Building a superpotential for the Hellmann pseudopotential in two dimensions, one function at a time

In the continuum in two dimensions, H = −½∇² + V(r) in atomic units, with V(r) = −1/r + 2e^(−0.1r)/r. Bound the lowest level E with m = 0 and with |m| = 2 by factorizing H. Errors are relative to the binding energy.

Bounds are rounded outwards (lower ones down, upper ones up). Errors come from the printed numbers, unless stated otherwise.

For m = 0 and any φ(r), let A = d/dr − 1/(2r) + φ. On reduced radial functions H = ½A†A + L, where L = V + ½(φ′ + φ/r − φ²), so E ≥ inf L (Barta), as A†A ≥ 0. If the solution of Au = 0 has a finite norm and energy, it gives the upper bound ⟨L⟩. Maximizing inf L is a convex problem. Of 26 candidate terms, each step adds the one that does best and can be rounded and proved in interval arithmetic, with near ties going to the shorter formula. A few of the others, picked by rank, are compared with it, using unrounded and uncertified optima. The tables give each step's bounds, L at a few radii, and the time to round and prove the lower bound. Errors are measured from the middle of the node count's interval.

1. Alone, r e^(−0.01r²) leaves an error of 13%. Using e^(−0.2r) instead would make it 1.2 times as large, and using r/√(2500 + r²) instead would make it 1.3 times as large. With φ = −0.034r e^(−0.01r²), L = −1/r − 0.034e^(−0.01r²) + 0.00034r²e^(−0.01r²) + 2e^(−0.1r)/r − 0.000578r²e^(−0.02r²) ≥ −0.0347, tightest at r ≈ 11 and 20.
2. Adding r/√(2500 + r²) removes 44% of the error. That gain would be 91% as large with r/(2500 + r²), 63% with a constant and 47% with 1/√r. With φ = −0.043r e^(−0.01r²) + 0.14r/√(2500 + r²), L = −1/r − 0.043e^(−0.01r²) + 0.00043r²e^(−0.01r²) + 2e^(−0.1r)/r − 0.0009245r²e^(−0.02r²) + 0.14/√(2500 + r²) + 0.00602r²e^(−0.01r²)/√(2500 + r²) − 0.0098r²/(2500 + r²) − 0.07r²/(2500 + r²)^(3/2) ≥ −0.033, tightest at r ≈ 23. Here u = √r exp(−0.14√(2500 + r²) − 2.15e^(−0.01r²)).
3. Adding e^(−0.1r) removes 89% of the error. That gain would be 95% as large with r e^(−0.2r), 66% with 1/(5 + r) and 4.3% with 1/√r. With φ = −0.005r e^(−0.01r²) + 0.236r/√(2500 + r²) − 0.43e^(−0.1r), φ′ = 0.0001(r² − 50)e^(−0.01r²) + 590/(2500 + r²)^(3/2) + 0.043e^(−0.1r) and L ≥ −0.03105, tightest at r ≈ 21 and 110.
4. Adding r e^(−0.1r) removes 71% of the error. That gain would be 96% as large with r/(100 + r²). With φ = 0.005r e^(−0.01r²) + 0.22r/√(2500 + r²) − 0.722e^(−0.1r) + 0.01462r e^(−0.1r), φ′ = 0.0001(50 − r²)e^(−0.01r²) + 550/(2500 + r²)^(3/2) + 0.0722e^(−0.1r) + 0.001462(10 − r)e^(−0.1r) and L ≥ −0.030878, tightest at r ≈ 7.9, 15 and 26.
5. Adding r e^(−0.2r) removes 89% of the error. That gain would be 73% as large with e^(−0.2r). With φ = −0.0008r e^(−0.01r²) + 0.2347r/√(2500 + r²) − 0.885e^(−0.1r) + 0.013425r e^(−0.1r) + 0.0608r e^(−0.2r), φ′ = 0.000016(r² − 50)e^(−0.01r²) + 586.75/(2500 + r²)^(3/2) + 0.0885e^(−0.1r) + 0.0013425(10 − r)e^(−0.1r) + 0.01216(5 − r)e^(−0.2r) and L ≥ −0.0308151, tightest at r ≈ 19 and 31.

A validated node count gives −0.030807406 < E < −0.030807405.
step | lower | error | upper | error | L(8) | L(15) | L(21) | L(29) | L(40) | time
1 | −0.0347 | 13% | u ∉ L² | – | −0.0294 | −0.0339 | −0.0346 | −0.0306 | −0.0241 | 20 ms
2 | −0.033 | 7.1% | −0.03021 | 1.9% | −0.0308 | −0.0291 | −0.0327 | −0.0309 | −0.0261 | 40 ms
3 | −0.03105 | 0.79% | −0.030745 | 0.20% | −0.02710 | −0.03097 | −0.03105 | −0.03082 | −0.03056 | 90 ms
4 | −0.030878 | 0.23% | −0.0308047 | 0.0088% | −0.030872 | −0.030876 | −0.030821 | −0.030849 | −0.030192 | 0.1 s
5 | −0.0308151 | 0.025% | −0.03080695 | 0.0015% | −0.0307897 | −0.0308123 | −0.0308139 | −0.0308143 | −0.0307819 | 0.2 s

Refitting without one term multiplies the final unrounded error by 1.7 (r e^(−0.01r²)), 140 (r/√(2500 + r²)), 42 (e^(−0.1r)), 26 (r e^(−0.1r)) and 9.2 (r e^(−0.2r)). At step 5 the dual optimum (uncertified), the lowest-energy distribution that these terms can't rule out, puts probabilities 0.074, 0.608 and 0.318 at r ≈ 9.41, 18.4 and 30.8. Its ⟨r⟩ ≈ 21.7 and ⟨V⟩ ≈ −0.0336 compare with the true 21.7 and −0.0337.

For |m| = 2, L = V + ½(φ′ + 5φ/r − φ²).

1. Alone, r e^(−0.0001r²) leaves an error of 5.1%. Using r/(2500 + r²) instead would make it about the same, and using r e^(−0.01r) instead would make it about the same. With φ = 0.00466r e^(−0.0001r²), L = −1/r + 0.01398e^(−0.0001r²) − 0.000000466r²e^(−0.0001r²) − 0.0000108578r²e^(−0.0002r²) + 2e^(−0.1r)/r ≥ −0.0273, tightest at r ≈ 20 and 65.
2. Adding r e^(−0.0004r²) removes 32% of the error. That gain would be 97% as large with e^(−0.2r). With φ = 0.004r e^(−0.0001r²) + 0.0014r e^(−0.0004r²), L = −1/r + 0.012e^(−0.0001r²) − 0.0000004r²e^(−0.0001r²) − 0.000008r²e^(−0.0002r²) + 0.0042e^(−0.0004r²) − 0.00000056r²e^(−0.0004r²) − 0.0000056r²e^(−0.0005r²) − 0.00000098r²e^(−0.0008r²) + 2e^(−0.1r)/r ≥ −0.02687, tightest at r ≈ 22.
3. Adding r e^(−0.2r) removes 94% of the error. That gain would be 82% as large with r/(25 + r²). With φ = 0.0033r e^(−0.0001r²) + 0.002244r e^(−0.0004r²) − 0.0515r e^(−0.2r), φ′ = 0.00000066(5000 − r²)e^(−0.0001r²) + 0.0000017952(1250 − r²)e^(−0.0004r²) + 0.0103(r − 5)e^(−0.2r) and L ≥ −0.026032, tightest at r ≈ 17 and 31.

A validated node count gives −0.0259760 < E < −0.0259759.
step | lower | error | upper | error | L(10) | L(18) | L(25) | L(33) | L(50) | time
1 | −0.0273 | 5.1% | u ∉ L² | – | −0.0137 | −0.0271 | −0.0266 | −0.0255 | −0.0262 | 20 ms
2 | −0.02687 | 3.4% | u ∉ L² | – | −0.01201 | −0.02638 | −0.02674 | −0.02637 | −0.02661 | 50 ms
3 | −0.026032 | 0.22% | u ∉ L² | – | −0.02433 | −0.026027 | −0.026024 | −0.026029 | −0.025400 | 0.1 s

At step 3 the dual optimum (uncertified), the lowest-energy distribution that these terms can't rule out, puts probabilities 0.43 and 0.57 at r ≈ 17 and 32. Its ⟨r⟩ ≈ 25.6 and ⟨V⟩ ≈ −0.0324 compare with the true 25.7 and −0.0324.